Two spinless fermions on a ring with a well

Two spinless fermions (ħ = m = 1) move in the continuum on a ring of circumference 16, with −8 ≤ x ≤ 8, in the potential v(x) = −2χ[−0.5, 0.5], where χ is 1 on its interval and 0 elsewhere. They have the Rydberg-dressed repulsion w(r) = 1/[1 + r⁶] along the chord r = (16/π)|sin(πΔx/16)|. E is the lowest level without flux. What does a flux Φ of half a quantum do?

Bounds, including those on one-particle levels, are rounded outwards (lower ones down, upper ones up). Tabulated gaps come from the printed numbers.

The lowest one-particle levels are:
Φ | orbital | free wavenumber | energy to first order in v | certified at least
0 | 1 | 0 | 0 − 0.12500 | −0.90775
0 | 2, 3 | ±(1/8)π | 0.07711 − 0.12500 ± 0.12181 | 0.02389, 0.07209
0 | 4, 5 | ±(1/4)π | 0.30843 − 0.12500 ± 0.11254 | 0.21233, 0.28949
½ | 1, 2 | ±(1/16)π | 0.01928 − 0.12500 ± 0.12420 | −0.90775, 0.01800
½ | 3, 4 | ±(3/16)π | 0.17349 − 0.12500 ± 0.11790 | 0.09508, 0.16248
Dropping w gives E ≥ −0.90775 + 0.02389 = −0.88386.

A preliminary trial state gives E ≤ −0.88. Bazley's inequality w ≥ P[P(w + c)⁻¹P]⁻¹P − c holds for any projection P and shift c > 0. If P keeps the orbital products with energy under the cutoff −0.88 + c, all others stay at or above −0.88, and a finite matrix gives the bound. For the orbitals (1,2) alone, ⟨w⟩ ≈ 0.0040 − 0.0015 ≈ 0.0025 would become 1/6.617 − 0.15 ≈ 0.0011 at c = 0.15. The cutoff −0.73 keeps (1,2) and (1,3), where 1/(w + 0.15) ≈ [[6.617, 0], [0, 6.268]]. From unrounded entries and orbital energies, H becomes [[−0.883, 0], [0, −0.826]], which gives −0.883. The best trial state's main configurations in the first eight orbitals have these uncertified weights.
orbitals | energy | in that matrix's lowest state | in the best trial state
(1,2) | −0.90775 + 0.02389 = −0.88386 | 1.0000 | 0.9990
(1,4) | −0.90775 + 0.21233 = −0.69542 | left out | 0.0008
all others | – | under 0.0005 | 0.0002

Rayleigh–Ritz gives upper bounds, and gaps are relative to w's effect, 0.00231.
c | cutoff | states | lower | upper | gap | time
0.15 | −0.73 | 2 | −0.8828 | −0.8810 | 78% | 30 ms
0.7 | −0.18 | 6 | −0.88218 | −0.88135 | 36% | 30 ms
1.5 | 0.62 | 15 | −0.88198 | −0.88141 | 25% | 30 ms
3 | 2.12 | 46 | −0.88188 | −0.88149 | 17% | 40 ms
10 | 9.12 | 181 | −0.88185 | −0.88155 | 13% | 50 ms
30 | 29.12 | 587 | −0.88185 | −0.88155 | 13% | 0.35 s
At the fixed cutoff 9.12, c = 0.5 gives −0.88187, c = 5 gives −0.88185, c = 10 gives −0.88185 and c = 11 gives only the omitted states' 9.12 − 11 = −1.88. Altogether −0.88185 ≤ E ≤ −0.88155. Even without w, the enclosures of the orbital energies would leave a gap of 0.00028.

The same method encloses the other state.
state | bound without w | main orbitals and weight | lower | upper | minus E
lowest level at Φ = ½ | −0.88975 | (1,2), 99% | −0.88480 | −0.88451 | [−0.00325, −0.00266]
The flux lowers the ground state by between 0.00266 and 0.00325.

Other repulsions give:
w | ground state at Φ = 0 | at Φ = ½ | shift
0.1/[1 + r⁶] | [−0.88361, −0.88331] | [−0.88898, −0.88868] | [−0.00567, −0.00507]
0.25/[1 + r⁶] | [−0.88326, −0.88297] | [−0.88800, −0.88770] | [−0.00503, −0.00444]
0.5/[1 + r⁶] | [−0.88274, −0.88244] | [−0.88668, −0.88639] | [−0.00424, −0.00365]
1.5/[1 + r⁶] | [−0.88111, −0.88082] | [−0.88348, −0.88319] | [−0.00266, −0.00208]